Kerr modes with hopping on an infinite decorated chain of three sites per cell

The a are boson annihilation operators, with no limit on the numbers n = a†a. H is the sum of h over all shifts of the site numbers by multiples of 3. Enclose the ground-state energy per cell, e₀, for
  (a) h = −8a₂†a₂ + 6a₃†a₃ + 2a₁†²a₁² + 3a₂†²a₂² + a₃†²a₃² − (3a₃†a₁ + 3a₃†a₂ + a₅†a₂ + 12a₂² + h.c.)
  (b) h = −8a₁†a₁ − 4a₂†a₂ − 4a₃†a₃ + 3a₁†²a₁² + 3a₂†²a₂² + a₃†²a₃² − (3a₃†a₁ + 3a₁² + 2a₃†a₂ + 3a₅†a₂ + 3a₂² + 6a₃² + h.c.)
  (c) h = 6a₂†a₂ + 4a₃†a₃ + a₁†²a₁² + 3a₂†²a₂² + 3a₃†²a₃² − (a₃†a₁ + 2a₁² + 2a₃†a₂ + 6a₅†a₂ + 2a₂² + 3a₃² + h.c.)
  (d) h = 4a₁†a₁ − 4a₃†a₃ + a₁†²a₁² + 3a₂†²a₂² + 2a₃†²a₃² − (a₃†a₁ + 8a₁² + 6a₃†a₂ + 6a₅†a₂ + 8a₂² + 8a₃² + h.c.)

Bounds are rounded outwards (lower ones down, upper ones up). Percentages come from the rounded numbers as printed.

(a) With |A|² = A†A, put each term that changes the n's into a square:
  (1/4)|4a₁ − 3a₃|² = 4a₁†a₁ + (9/4)a₃†a₃ − (3a₃†a₁ + h.c.)
  (3/2)|a₂ − 2a₃|² = (3/2)a₂†a₂ + 6a₃†a₃ − (3a₃†a₂ + h.c.)
  |a₂ − a₅|² = a₂†a₂ + a₅†a₅ − (a₅†a₂ + h.c.)
  2|−6 + a₂²|² = 72 + 2a₂†²a₂² − (12a₂² + h.c.)
Since a†²a² = n(n − 1), what is left, up to shifts, is −72 and a function of each whole number n:
  2n₁(n₁ − 1) − 4n₁ ≥ −4, at n₁ = 1
  n₂(n₂ − 1) − (23/2)n₂ ≥ −39, at n₂ = 6
  n₃(n₃ − 1) − (9/4)n₃ ≥ −5/2, at n₃ = 2
The squares are nonnegative, so adding all this gives e₀ ≥ −235/2 = −117.5.

For an upper bound, take coherent states with α = (1, 2.5, 1) in every cell, which replace each a and a† by its α. Then ⟨h⟩ = −8·6.25 + 6 + 2 + 3·39.0625 + 1 − 6 − 6·2.5 − 2·6.25 − 24·6.25 = −107.3125.

Hence −117.5 ≤ e₀ ≤ −107.3125, a gap of 9.5% of the trial energy's depth below the vacuum (at 0).

(b) Take
  (1/2)|3a₁ − 2a₃|² = (9/2)a₁†a₁ + 2a₃†a₃ − (3a₃†a₁ + h.c.)
  (1/3)|3a₂ − 2a₃|² = 3a₂†a₂ + (4/3)a₃†a₃ − (2a₃†a₂ + h.c.)
  3|a₂ − a₅|² = 3a₂†a₂ + 3a₅†a₅ − (3a₅†a₂ + h.c.)
  |−3 + a₁²|² = 9 + a₁†²a₁² − (3a₁² + h.c.)
  |−3 + a₂²|² = 9 + a₂†²a₂² − (3a₂² + h.c.)
  (3/5)|−10 + a₃²|² = 60 + (3/5)a₃†²a₃² − (6a₃² + h.c.)
What is left, up to shifts, is −78 and
  2n₁(n₁ − 1) − (25/2)n₁ ≥ −26, at n₁ = 4
  2n₂(n₂ − 1) − 13n₂ ≥ −28, at n₂ = 4
  (2/5)n₃(n₃ − 1) − (22/3)n₃ ≥ −112/3, at n₃ = 10
So e₀ ≥ −508/3 ≥ −169.3334.

For an upper bound, take coherent states with α = (1.8, 1.8, 3) in every cell. Then ⟨h⟩ = −8·3.24 − 4·3.24 − 4·9 + 3·10.4976 + 3·10.4976 + 81 − 6·5.4 − 6·3.24 − 4·5.4 − 6·3.24 − 6·3.24 − 12·9 = −151.2144.

Hence −169.3334 ≤ e₀ ≤ −151.2144, a gap of 12% of the trial energy's depth below the vacuum (at 0).

(c) Take
  (1/12)|3a₁ − 4a₃|² = (3/4)a₁†a₁ + (4/3)a₃†a₃ − (a₃†a₁ + h.c.)
  (1/6)|3a₂ − 4a₃|² = (3/2)a₂†a₂ + (8/3)a₃†a₃ − (2a₃†a₂ + h.c.)
  6|a₂ − a₅|² = 6a₂†a₂ + 6a₅†a₅ − (6a₅†a₂ + h.c.)
  (1/5)|−5 + 2a₁²|² = 5 + (4/5)a₁†²a₁² − (2a₁² + h.c.)
  (1/14)|−7 + 4a₂²|² = 7/2 + (8/7)a₂†²a₂² − (2a₂² + h.c.)
  3|−1 + a₃²|² = 3 + 3a₃†²a₃² − (3a₃² + h.c.)
What is left, up to shifts, is −23/2 and
  (1/5)n₁(n₁ − 1) − (3/4)n₁ ≥ −11/10, at n₁ = 2
  (13/7)n₂(n₂ − 1) − (15/2)n₂ ≥ −159/14, at n₂ = 3
  nothing on site 3
So e₀ ≥ −1677/70 ≥ −23.9572.

For an upper bound, take coherent states with α = (1.6, 1.4, 1) in every cell. Then ⟨h⟩ = 6·1.96 + 4 + 6.5536 + 3·3.8416 + 3 − 2·1.6 − 4·2.56 − 4·1.4 − 12·1.96 − 4·1.96 − 6 = −19.5616.

Hence −23.9572 ≤ e₀ ≤ −19.5616, a gap of 22% of the trial energy's depth below the vacuum (at 0).

(d) Take
  (1/4)|4a₁ − a₃|² = 4a₁†a₁ + (1/4)a₃†a₃ − (a₃†a₁ + h.c.)
  6|a₂ − a₃|² = 6a₂†a₂ + 6a₃†a₃ − (6a₃†a₂ + h.c.)
  6|a₂ − a₅|² = 6a₂†a₂ + 6a₅†a₅ − (6a₅†a₂ + h.c.)
  |−8 + a₁²|² = 64 + a₁†²a₁² − (8a₁² + h.c.)
  (4/3)|−6 + a₂²|² = 48 + (4/3)a₂†²a₂² − (8a₂² + h.c.)
  (8/7)|−7 + a₃²|² = 56 + (8/7)a₃†²a₃² − (8a₃² + h.c.)
What is left, up to shifts, is −168 and
  nothing on site 1
  (5/3)n₂(n₂ − 1) − 18n₂ ≥ −58, at n₂ = 6
  (6/7)n₃(n₃ − 1) − (41/4)n₃ ≥ −501/14, at n₃ = 6
So e₀ ≥ −3665/14 ≥ −261.7858.

For an upper bound, take coherent states with α = (2.5, 2.5, 2.5) in every cell. Then ⟨h⟩ = 4·6.25 − 4·6.25 + 39.0625 + 3·39.0625 + 2·39.0625 − 2·6.25 − 16·6.25 − 12·6.25 − 12·6.25 − 16·6.25 − 16·6.25 = −228.125.

Hence −261.7858 ≤ e₀ ≤ −228.125, a gap of 15% of the trial energy's depth below the vacuum (at 0).